Klein–Gordon levels of a spinless particle in the sech well, from both sides

In the continuum in three dimensions (ħ = c = 1, unit mass), (E − V)²ψ = (1 − ∇²)ψ with V = −0.4 sech(0.4r). Bound the lowest positive E for ℓ = 0 and ℓ = 1. Errors are relative to the binding energy 1 − E.

Bounds are rounded outwards (lower ones down, upper ones up). Errors come from the printed numbers.

In each sector, and for any φ(r), completing a square gives 1 − ∇² ≥ M = 1 + φ′ + (2ℓ + 2)φ/r − φ². A solution needs (E − V)² ≥ M somewhere, and V ≤ 0, so E ≥ inf L with L = V + √M. From above, a trial energy E < 1 is at or above the level once ⟨(E − V)²⟩ ≥ 1 + ⟨p²⟩ in some state, so any reduced radial function u gives E ≤ ⟨V⟩ + √(1 + ⟨p²⟩ − ⟨V²⟩ + ⟨V⟩²). From a simple start, and with coefficients from convex optimization, each step adds the term that does best and can be rounded and proved in interval arithmetic, with near ties going to the shorter formula. A few of the others, picked by rank, are compared with it, using unrounded and uncertified optima. The tables give L at a few radii, the lower bound's error, and the time to round and prove it. Errors are measured from the middle of a validated node count's interval.

Take ℓ = 0.
1. With φ = 0.4, M = 0.8/r + 0.84 and L ≥ 0.813, tightest at r ≈ 2.1.
2. Adding r/(25 + r²) removes 91% of the error. That gain would be 88% as large with r e^(−0.2r) and 29% with r/√(1 + r²). The constant drops out. With φ = 4.9r/(25 + r²), M = 1 + 14.7/(25 + r²) − 33.81r²/(25 + r²)² and L ≥ 0.8601, tightest at r ≈ 0 and 2.9.
3. Adding r/(5 + r) removes 83% of the error. That gain would be 91% as large with r e^(−0.1r) and under 1% with 1/(1 + r). With φ = 3r/(25 + r²) + 0.5r/(5 + r), M = 1 + 1.5/(5 + r) + 9/(25 + r²) − 0.5r/(5 + r)² − 0.25r²/(5 + r)² − 3r²/((5 + r)(25 + r²)) − 15r²/(25 + r²)² and L ≥ 0.86415, tightest at r ≈ 2.3.
4. Adding r/(1 + r²) removes 62% of the error. That gain would be 93% as large with r/√(0.25 + r²) and 27% with r/(0.1 + r). With φ = 3.05r/(25 + r²) + 0.495r/(5 + r) − 0.0147r/(1 + r²), φ′ + 2φ/r = 3.05(75 + r²)/(25 + r²)² + 0.495(15 + 2r)/(5 + r)² − 0.0147(3 + r²)/(1 + r²)² and L ≥ 0.86468, tightest at r ≈ 1.5 and 4.6.
A node count gives 0.8650084 < E < 0.8650085.
step | L(0.6) | L(1.6) | L(2.8) | L(4.5) | L(8) | error | time
1 | 1.085 | 0.828 | 0.825 | 0.880 | 0.937 | 39% | 20 ms
2 | 0.8605 | 0.8613 | 0.8604 | 0.8665 | 0.9119 | 3.6% | 50 ms
3 | 0.87391 | 0.86492 | 0.86421 | 0.86430 | 0.86801 | 0.64% | 0.1 s
4 | 0.86516 | 0.86469 | 0.86513 | 0.86470 | 0.86811 | 0.24% | 0.2 s
u = r e^(−0.43r) has ⟨p²⟩ = 0.1849, ⟨V⟩ ≈ −0.21114 and ⟨V²⟩ ≈ 0.05536, so the root is about 1.08357 and E ≤ 0.8725 (5.5%). u = r e^(−0.636√(r² + 9)) has ⟨p²⟩ ≈ 0.1926446, ⟨V⟩ ≈ −0.2232404 and ⟨V²⟩ ≈ 0.0581613, so the root is about 1.0882645 and E ≤ 0.865025 (0.012%). The Schrödinger level, near 0.87283 with its rest mass, is too high by about 5.8%.

Take ℓ = 1.
1. With φ = 0.35, M = 1.4/r + 0.8775 and L ≥ 0.9367, tightest at r ≈ 2.8 and ∞.
2. Adding r/(25 + r²) removes 88% of the error. That gain would be 99.7% as large with r e^(−0.2r). The constant drops out. With φ = 4.4r/(25 + r²), M = 1 + 22/(25 + r²) − 28.16r²/(25 + r²)² and L ≥ 0.9699, tightest at r ≈ 5.0.
3. Adding r/(5 + r) removes 79% of the error. That gain would be 58% as large with r e^(−0.1r). With φ = 3.5r/(25 + r²) + 0.214r/(5 + r), M = 1 + 1.07/(5 + r) + 17.5/(25 + r²) − 0.214r/(5 + r)² − 0.045796r²/(5 + r)² − 1.498r²/((5 + r)(25 + r²)) − 19.25r²/(25 + r²)² and L ≥ 0.97359, tightest at r ≈ 1.2 and 6.4.
A node count gives 0.974543 < E < 0.974544.
step | L(2) | L(3.1) | L(5.1) | L(8.1) | L(10) | error | time
1 | 0.9569 | 0.9393 | 0.9710 | 0.9936 | 0.9941 | 149% | 20 ms
2 | 0.9756 | 0.9737 | 0.9700 | 0.9776 | 0.9832 | 18% | 60 ms
3 | 0.97479 | 0.97597 | 0.97408 | 0.97399 | 0.97448 | 3.7% | 0.1 s
u = r² e^(−0.42r) has ⟨p²⟩ = 0.1764, ⟨V⟩ ≈ −0.106078 and ⟨V²⟩ ≈ 0.017952, so the root is about 1.081527 and E ≤ 0.97545 (3.6%). u = r² e^(−0.471√(r² + 4)) has ⟨p²⟩ ≈ 0.186225, ⟨V⟩ ≈ −0.111511 and ⟨V²⟩ ≈ 0.018726, so the root is about 1.086248 and E ≤ 0.97474 (0.77%).

Without the node counts, the best bounds above put the step from one of these levels to the next between 0.1085 and 0.1101.